The 4fπ level of NaF¹⁹⁺ at R = 3 bohr

An electron in ℝ³ has H = −½Δ − 11/r_A − 9/r_B in atomic units, with A and B fixed 3 apart. In ξ = (r_A+r_B)/3 and η = (r_B−r_A)/3, 4fπ has axial angular momentum m = 1, no node in ξ and 2 nodes in η. We enclose the 4fπ eigenvalue E.

Bounds are rounded outwards (lower ones down, upper ones up). Gaps and percentages come from the printed numbers, unless stated otherwise.

At R = 0 the level is the 4f state of charge 20, at −25/2. 2pπ, 3dπ and 4fπ never cross, so at large R they end at −121/8 (n = 2 on A), −81/8 (n = 2 on B) and −121/18 (n = 3 on A), 4fπ with parabolic numbers n₁ = 0, n₂ = 1. The multipole series −121/18 − 9/R − 81/(22R²) + 81/(121R³) estimates −10.107, without proof.

With E = −(2/9)p², 2r_Ar_B(H−E) splits into
X = −∂(ξ²−1)∂ + 1/(ξ²−1) + p²(ξ²−1) − 60ξ on ξ > 1 and Y = −∂(1−η²)∂ + 1/(1−η²) + p²(1−η²) − 6η on |η| < 1.
Let α be X's lowest eigenvalue, and β Y's third. Both grow with p, and they cancel at the p of 4fπ. So any p and λ with α ≥ λ ≥ −β prove E ≥ −(2/9)p², and the reverse inequalities prove the reverse.

For a lower bound take p = 6.8 and λ = −40.5, and put ν = 60/2p = 75/17 and x = 13.6(ξ−1). Expand in Laguerre functions, f = √x e^(−x/2) Σ cₖLₖ⁽¹⁾(x), whose squared norms go as the binomials C(k+1,1). X is the diagonal 27.2(k+1) − ν(ν−1) − 60, plus D†D with D = x d/dx + x/2 − 58/17, minus 6.8/(x+27.2). D†D is a sum of squares that link neighbouring k. The last term is −1/4 plus more squares, since f²x/(x+27.2) is the minimum of (f−d)² + xd²/27.2 over a second series d with coefficients dₖ. Dropping the squares that reach k ≥ 3 can only lower X + 40.5. It leaves a diagonal tail ≥ 73.9 and this form, exact in the proof and rounded here:
−7.602c₀² + 39.20c₁² + 140.4c₂² + (2.912c₀ + 2c₁)² + 2(1.912c₁ + 3c₂)² + 0.25(c₀ − d₀)² + 0.5(c₁ − d₁)² + 0.75(c₂ − d₂)² + 0.01838(d₀ − d₁)² + 0.05515(d₁ − d₂)².
Gaussian elimination, here and below on the exact form, gives the pivots 0.268 (d₀), 0.894 (c₀), 0.572 (d₁), 12.8 (c₁), 0.800 (d₂), 148 (c₂). Each negative one counts an eigenvalue under λ, and with no negative pivot, α ≥ −40.5.

On series Σ (2l+1)uₗPₗ⁽¹⁾(η) of associated Legendre functions, Y − 40.5 has the form Σ C(l+1,2)[(2l+1)(l²+l−46.5)uₗ² + 6(l+2)(uₗ−uₗ₊₁)² + 46.24(l+2)(l+3)(uₗ−uₗ₊₂)²/(2l+3)]. Dropping the squares that reach l ≥ 11 leaves a tail ≥ 85.5 and this symmetric 10×10 band matrix:
l | diagonal | to l+1 | to l+2 | pivot
1 | −4.524 | −18 | −111.0 | −4.52
2 | −121.2 | −72 | −396.3 | −49.5
3 | −161.2 | −180 | −924.8 | 5318
4 | 316.9 | −360 | −1766 | 1638
5 | 2180 | −630 | −2988 | 1519
6 | 6836 | −1008 | −4661 | 3234
7 | 16352 | −1512 | −6854 | 5103
8 | 33576 | −2160 | −9637 | 15782
9 | 49177 | −2970 | – | 30448
10 | 85950 | – | – | 76474
With 2 negative pivots, β ≥ 40.5 and E ≥ −(2/9)(6.8)² ≥ −10.28.

For an upper bound keep every square, but set the coefficients with k ≥ 3 or l ≥ 11 to zero, which can only raise α and β. At p = 6.75, λ = −40.5 and ν = 40/9, X + 40.5 gives
−8.059c₀² + 37.88c₁² + 137.8c₂² + (2.944c₀ + 2c₁)² + 2(1.944c₁ + 3c₂)² + 3(0.9444c₂)² + 0.25(c₀ − d₀)² + 0.5(c₁ − d₁)² + 0.75(c₂ − d₂)² + 0.01852(d₀ − d₁)² + 0.05556(d₁ − d₂)² + 0.1111d₂²,
which is about −2.0 at (d₀, c₀, d₁, c₁, d₂, c₂) = (6, 7, −1, −1, 0, 0), so α < −40.5. Y − 40.5 gives Σ C(l+1,2)[(2l+1)(l²+l−46.5)uₗ² + 6(l+2)(uₗ−uₗ₊₁)² + 45.5625(l+2)(l+3)(uₗ−uₗ₊₂)²/(2l+3)]:
l | diagonal | to l+1 | to l+2 | pivot
1 | −6.15 | −18 | −109.4 | −6.15
2 | −127.0 | −72 | −390.5 | −74.3
3 | −176.4 | −180 | −911.3 | 2596
4 | 285.2 | −360 | −1740 | 1490
5 | 2123 | −630 | −2944 | 1282
6 | 6742 | −1008 | −4593 | 2565
7 | 16208 | −1512 | −6754 | 407
8 | 33367 | −2160 | −9496 | −227416
9 | 61964 | −2970 | – | 77586
10 | 106765 | – | – | 106940
With 3 negative pivots, β < 40.5 and E < −10.12.

Keeping N Laguerre and L Legendre terms, and tuning p, gives these bounds on E. The spreads are the distances between the two bounds on α, and on β, at the true p.
N | L | α spread | β spread | lower | upper | gap/(−E) | time
0 | 0 | – | – | −44.6 | none | – | 5 ms
2 | 4 | 0.1 | 23 | −22.4 | −9.1 | 130% | 7 ms
2 | 6 | 0.1 | 7 | −11.8 | −9.9 | 19% | 7 ms
2 | 8 | 0.1 | 0.9 | −10.42 | −10.17 | 2.5% | 7 ms
3 | 10 | 0.0002 | 0.02 | −10.1989 | −10.1946 | 0.042% | 7 ms
3 | 12 | 0.0002 | 0.0002 | −10.194975 | −10.194890 | 0.00083% | 8 ms
4 | 14 | 2×10⁻⁹ | 1×10⁻⁶ | −10.19489858 | −10.19489835 | 2.3×10⁻⁶% | 8 ms
The first row, with no squares, solves 4p + 30/p − 900/p² = 54.25. With long cuts but one whole group of squares omitted, the bound is −35.5 without p²(1−η²) (248% too low), −11.7 without D†D (15% too low), −10.95 without 6(1−η) (7.4% too low) and −10.1994 without the differences of the dₖ (0.044% too low). The estimate −10.107 was 0.86% too high.

Uncertified, the eigenfunctions of X and Y for 4fπ have ⟨ξ⟩ = 1.187, ⟨ξ²⟩ = 1.426, ⟨η⟩ = 0.551 and ⟨η²⟩ = 0.403. So ⟨1/r_A⟩ = (2/3)(1.187 + 0.551)/(1.426 − 0.403) = 1.13, ⟨1/r_B⟩ = (2/3)(1.187 − 0.551)/(1.426 − 0.403) = 0.414. Their unrounded values give ⟨−½Δ⟩ = 5.99 and, by the virial theorem, dE/dR = 1.4.

Going through the united atom's n = 4 shell, cuts that reach a gap of 0.01% before rounding give:
level | ξ, η nodes | p | N | L | E
4sσ | 3, 0 | 5.1 | 6 | 9 | [−5.7581, −5.7580]
4pσ | 2, 1 | 5.7 | 5 | 9 | [−7.2798, −7.2795]
4pπ | 2, 0 | 5.2 | 5 | 9 | [−5.9772, −5.9770]
4dσ | 1, 2 | 6.6 | 4 | 11 | [−9.6841, −9.6832]
4dπ | 1, 1 | 5.9 | 4 | 9 | [−7.6410, −7.6407]
4dδ | 1, 0 | 5.3 | 4 | 8 | [−6.2663, −6.2658]
4fσ | 0, 3 | 8.0 | 3 | 12 | [−14.271, −14.269]
4fπ | 0, 2 | 6.8 | 3 | 11 | [−10.196, −10.194]
4fδ | 0, 1 | 6.1 | 3 | 8 | [−8.1429, −8.1424]
4fφ | 0, 0 | 5.5 | 3 | 8 | [−6.6534, −6.6530]
This proves 4fσ < 4fπ < 4dσ < 4fδ < 4dπ < 4pσ < 4fφ < 4dδ < 4pπ < 4sσ.